A sum of squares for free fermions on a graph of five sites and eight bonds

The c are fermion operators, and n = c†c. There are N particles. Enclose the lowest eigenvalue E₀ of
  (a) H = n₄ + n₅ − (2c†₁c₂ + 2c†₁c₃ + 2c†₂c₃ + 2c†₂c₄ + 2c†₂c₅ + 2c†₃c₄ + 2c†₃c₅ + 2c†₄c₅ + h.c.); N = 2
  (b) H = 4n₄ + 4n₅ − (c†₁c₂ + c†₁c₃ + c†₂c₃ − 2c†₂c₄ − 2c†₂c₅ − 2c†₃c₄ − 2c†₃c₅ − 2c†₄c₅ + h.c.); N = 3

Bounds are rounded outwards (lower ones down, upper ones up). Unless stated otherwise, percentages come from the rounded numbers as printed.

(a) The aim is to write the energy as a constant plus squares A†A, whose means cannot be negative. H is unchanged by complex conjugation and the site permutations (2 3) and (4 5). Average the ground state over the group that these generate, and write ≃ between operators that then have equal means. Then H ≃ 2n₄ − 8c†₁c₂ − 4c†₂c₃ − 16c†₂c₄ − 4c†₄c₅. Take
  A₁ = 2c₁ − 4c₃ − c₄ + 4c₅
    A₁†A₁ = 4n₁ + 16n₃ + n₄ + 16n₅ − (8c†₁c₃ + 2c†₁c₄ − 8c†₁c₅ − 4c†₃c₄ + 16c†₃c₅ + 4c†₄c₅ + h.c.) ≃ 4n₁ + 16n₂ + 17n₄ − 16c†₁c₂ + 12c†₁c₄ − 24c†₂c₄ − 8c†₄c₅
  A₂ = 6c†₁ + 10c†₂ + 10c†₃ + 7c†₄ + 8c†₅
    A₂†A₂ = 349 − 36n₁ − 100n₂ − 100n₃ − 49n₄ − 64n₅ − (60c†₁c₂ + 60c†₁c₃ + 42c†₁c₄ + 48c†₁c₅ + 100c†₂c₃ + 70c†₂c₄ + 80c†₂c₅ + 70c†₃c₄ + 80c†₃c₅ + 56c†₄c₅ + h.c.) ≃ 349 − 36n₁ − 200n₂ − 113n₄ − 240c†₁c₂ − 180c†₁c₄ − 200c†₂c₃ − 600c†₂c₄ − 112c†₄c₅
  (Σn − 2) ≃ −2 + n₁ + 2n₂ + 2n₄, whose mean is 0
Let W = 15A₁†A₁ + A₂†A₂ − 20(Σn − 2), and compare it with the energy term by term:
operator | coefficient in W | in 60H
c†₁c₂ | 15·(−16) − 240 = −480 | −480
c†₂c₃ | −200 | −240
c†₂c₄ | 15·(−24) − 600 = −960 | −960
c†₄c₅ | 15·(−8) − 112 = −232 | −240
n₄ | 15·17 − 113 − 20·2 = 102 | 120
n₁ | 15·4 − 36 − 20 = 4 | 0
c†₁c₄ | 15·12 − 180 = 0 | 0
n₂ | 15·16 − 200 − 20·2 = 0 | 0
1 | 349 − 20·(−2) = 389 | 0
So 60H ≃ W − 389 − 4n₁ + 18n₄ − 40c†₂c₃ − 8c†₄c₅. As ⟨W⟩ ≥ 0 and products of n's have means in [0, 1] and the other terms in [−½, ½], E₀ ≥ (−389 − 4 − 20 − 4)/60 = −6.95.

For an upper bound, take the state (unnormalized; a ket lists its sites' occupations, and its own creation operators stand in the order of those sites):
  6|11000⟩ + 6|10100⟩ + 7|10010⟩ + 7|10001⟩ + 4|01010⟩ + 4|01001⟩ + 4|00110⟩ + 4|00101⟩ on sites 1, 2, 3, 4 and 5, with ⟨c†₁c₂⟩ = ⟨c†₁c₃⟩ = 28/117, ⟨c†₂c₃⟩ = 34/117, ⟨c†₂c₄⟩ = ⟨c†₂c₅⟩ = ⟨c†₃c₄⟩ = ⟨c†₃c₅⟩ = 7/39, ⟨c†₄c₅⟩ = ⟨n₄⟩ = ⟨n₅⟩ = 9/26
This gives −8·(28/117) − 4·(34/117) − 16·(7/39) − 4·(9/26) = −22/3 from the hopping and 2·(9/26) = 9/13 from the site terms. So ⟨H⟩ = −259/39 ≤ −6.6410.

Hence −6.95 ≤ E₀ ≤ −6.6410, a gap of 4.2% of the energy that the trial state gains by hopping (7.333). Numerically (uncertified) E₀ ≈ −6.6426, so the lower bound has over 99% of the slack. Of the unrounded lower bound's slack in the ground state, in shares rounded to add up, the squares in turn hold 5%, 3%, and the leftover terms 92%.

(b) Average as before. Then H ≃ 8n₄ − 4c†₁c₂ − 2c†₂c₃ + 16c†₂c₄ + 4c†₄c₅. Take
  A₁ = c₁ − 3c₂ − 3c₃ − 6c₄ − 6c₅
    A₁†A₁ = n₁ + 9n₂ + 9n₃ + 36n₄ + 36n₅ − (3c†₁c₂ + 3c†₁c₃ + 6c†₁c₄ + 6c†₁c₅ − 9c†₂c₃ − 18c†₂c₄ − 18c†₂c₅ − 18c†₃c₄ − 18c†₃c₅ − 36c†₄c₅ + h.c.) ≃ n₁ + 18n₂ + 72n₄ − 12c†₁c₂ − 24c†₁c₄ + 18c†₂c₃ + 144c†₂c₄ + 72c†₄c₅
  A₂ = c†₁ + 2c†₂ + 2c†₃ − c†₄ − c†₅
    A₂†A₂ = 11 − n₁ − 4n₂ − 4n₃ − n₄ − n₅ − (2c†₁c₂ + 2c†₁c₃ − c†₁c₄ − c†₁c₅ + 4c†₂c₃ − 2c†₂c₄ − 2c†₂c₅ − 2c†₃c₄ − 2c†₃c₅ + c†₄c₅ + h.c.) ≃ 11 − n₁ − 8n₂ − 2n₄ − 8c†₁c₂ + 4c†₁c₄ − 8c†₂c₃ + 16c†₂c₄ − 2c†₄c₅
  (Σn − 3) ≃ −3 + n₁ + 2n₂ + 2n₄, whose mean is 0
Let W = A₁†A₁ + 6A₂†A₂ + 22(Σn − 3):
operator | in W | in 15H
c†₁c₂ | −12 + 6·(−8) = −60 | −60
c†₂c₃ | 18 + 6·(−8) = −30 | −30
c†₂c₄ | 144 + 6·16 = 240 | 240
c†₄c₅ | 72 + 6·(−2) = 60 | 60
n₄ | 72 + 6·(−2) + 22·2 = 104 | 120
n₁ | 1 + 6·(−1) + 22 = 17 | 0
c†₁c₄ | −24 + 6·4 = 0 | 0
n₂ | 18 + 6·(−8) + 22·2 = 14 | 0
1 | 6·11 + 22·(−3) = 0 | 0
So 15H ≃ W − 17n₁ − 14n₂ + 16n₄. Thus E₀ ≥ (−17 − 14)/15 = −31/15 ≥ −2.0667.

For an upper bound, take the state:
  4|11100⟩ − |11010⟩ − |11001⟩ + |10110⟩ + |10101⟩ on sites 1, 2, 3, 4 and 5, with ⟨c†₁c₂⟩ = ⟨c†₁c₃⟩ = 0, ⟨c†₂c₃⟩ = −1/10, ⟨c†₂c₄⟩ = ⟨c†₂c₅⟩ = ⟨c†₃c₄⟩ = ⟨c†₃c₅⟩ = −1/5, ⟨c†₄c₅⟩ = ⟨n₄⟩ = ⟨n₅⟩ = 1/10
This gives −2·(−1/10) + 16·(−1/5) + 4·(1/10) = −13/5 from the hopping and 8·(1/10) = 4/5 from the site terms. So ⟨H⟩ = −9/5 = −1.8.

Hence −2.0667 ≤ E₀ ≤ −1.8, a gap of 10% of the energy that the trial state gains by hopping (2.6). Numerically E₀ ≈ −1.8594, so the lower bound has 78% of the slack. The squares hold 5%, 5%, and the leftover terms 90%.